Anticommutation bounds for Ising bonds with mixed axes in a field on a polyhedron of 3 triangles, 3 quadrilaterals, 3 pentagons and 1 hexagon

With Pauli matrices X, Y, Z on 13 sites, H is the sum of
−XᵢXⱼ on i–j = 1–2, 3–4, 3–6, 4–9, 6–7, 7–8, 8–9, 10–11, 12–13
−3ZᵢZⱼ on i–j = 1–3, 1–10, 2–3, 2–13, 4–5, 5–6, 5–8, 7–12, 7–13, 9–10, 9–11, 11–12
−2Zᵢ on every site
Bound its lowest eigenvalue E₀.

Bounds, including those on the stars' eigenvalues, are rounded outwards (lower ones down, upper ones up). Percentages come from the printed bounds.

The 34 terms alone give E₀ ≥ −9×1 − 12×3 − 13×2 = −71. If strings P anticommute in pairs, (Σ cP)² = Σ c². Split H into such groups, and add up their minima:
  −X₁X₂ − 3Z₂Z₃ ≥ −√10
  −X₃X₄ − 3Z₄Z₅ ≥ −√10
  −X₃X₆ − 3Z₅Z₆ ≥ −√10
  −X₄X₉ − 3Z₉Z₁₁ ≥ −√10
  −X₆X₇ − 3Z₇Z₁₃ ≥ −√10
  −X₇X₈ − 3Z₇Z₁₂ ≥ −√10
  −X₈X₉ − 3Z₅Z₈ ≥ −√10
  −X₁₀X₁₁ − 3Z₁₁Z₁₂ ≥ −√10
  −X₁₂X₁₃ − 3Z₂Z₁₃ ≥ −√10
  the 16 terms left, one by one, ≥ −35
So E₀ ≥ −9×√10 − 3×3 − 13×2 ≥ −63.461.

Halving some terms between two groups does better:
  −0.5X₁X₂ − 3Z₂Z₁₃ ≥ −√9.25
  −0.5X₁X₂ − 2Z₁ ≥ −√4.25
  −0.5X₃X₄ − 3Z₁Z₃ ≥ −√9.25
  −0.5X₃X₄ − 3Z₄Z₅ ≥ −√9.25
  −0.5X₃X₆ − 3Z₂Z₃ ≥ −√9.25
  −0.5X₃X₆ − 3Z₅Z₆ ≥ −√9.25
  −0.5X₄X₉ − 3Z₉Z₁₀ ≥ −√9.25
  −0.5X₄X₉ − 2Z₄ ≥ −√4.25
  −0.5X₆X₇ − 3Z₇Z₁₂ ≥ −√9.25
  −0.5X₆X₇ − 3Z₇Z₁₃ ≥ −√9.25
  −0.5X₇X₈ − 3Z₅Z₈ ≥ −√9.25
  −0.5X₇X₈ − 2Z₇ ≥ −√4.25
  −0.5X₈X₉ − 3Z₉Z₁₁ ≥ −√9.25
  −0.5X₈X₉ − 2Z₉ ≥ −√4.25
  −0.5X₁₀X₁₁ − 3Z₁Z₁₀ ≥ −√9.25
  −0.5X₁₀X₁₁ − 2Z₁₁ ≥ −√4.25
  −0.5X₁₂X₁₃ − 3Z₁₁Z₁₂ ≥ −√9.25
  −0.5X₁₂X₁₃ − 2Z₁₂ ≥ −√4.25
  the 7 terms left, one by one, ≥ −14
So E₀ ≥ −12×√9.25 − 6×√4.25 − 7×2 ≥ −62.866.

Or split H into stars, each with the field on a site and half of each of its bonds. Their lowest eigenvalues are at least −5.025 for {1,2,10,11,12,13}, −5.1 for {3,7,9}, −3.641 for {4,6,8} and −6.5 for {5}, so E₀ ≥ −62.873.

From above, take a stabilizer state with Z₁ = Z₂ = Z₃ = Z₄ = Z₅ = Z₆ = Z₇ = Z₈ = Z₉ = Z₁₀ = Z₁₁ = Z₁₂ = Z₁₃ = +1. Then Z₁Z₃ = Z₁·Z₃ = +1, Z₁Z₁₀ = Z₁·Z₁₀ = +1, Z₂Z₃ = Z₂·Z₃ = +1, Z₂Z₁₃ = Z₂·Z₁₃ = +1, Z₄Z₅ = Z₄·Z₅ = +1, Z₅Z₆ = Z₅·Z₆ = +1, Z₅Z₈ = Z₅·Z₈ = +1, Z₇Z₁₂ = Z₇·Z₁₂ = +1, Z₇Z₁₃ = Z₇·Z₁₃ = +1, Z₉Z₁₀ = Z₉·Z₁₀ = +1, Z₉Z₁₁ = Z₉·Z₁₁ = +1 and Z₁₁Z₁₂ = Z₁₁·Z₁₂ = +1. The other 9 terms average 0, as each anticommutes with one of these (X₁X₂ with Z₁, X₃X₄ with Z₃, X₃X₆ with Z₃, X₄X₉ with Z₄, X₆X₇ with Z₆, X₇X₈ with Z₇, X₈X₉ with Z₈, X₁₀X₁₁ with Z₁₀, …). So E₀ ≤ −12×3 − 13×2 = −62.

A Lanczos vector on 8192 states certifies E₀ ≤ −62.32526. Relative to that upper bound, the groups are 0.87% off, the stars 0.88% and the stabilizer state 0.52%. A moment bound minimizes ⟨H⟩ requiring only ⟨O†O⟩ ≥ 0, for O in the span of 1 and:
  the 39 single Paulis (31 moments after symmetry): E₀ ≥ −63.041, 1.1% off
  the 34 terms, knowing only which anticommute (Lovász): E₀ ≥ −62.673, 0.56% off
  the terms, with their true products (97 moments): E₀ ≥ −62.591, 0.43% off
  + all strings on a site or bond (300 moments, 0.3 s): E₀ ≥ −62.3254, <0.001% off
  + products of touching terms (504 moments, 0.8 s): E₀ ≥ −62.3253, <0.001% off
  + products of any two terms (3296 moments, 110 s): E₀ ≥ −62.3253, <0.001% off

Uncertified means of each type of term:
term | Lovász | last relaxation | a ground state
XX | 0.148 | 0.072 | 0.072
ZZ | 0.988 | 0.994 | 0.994
Z | 0.990 | 0.996 | 0.996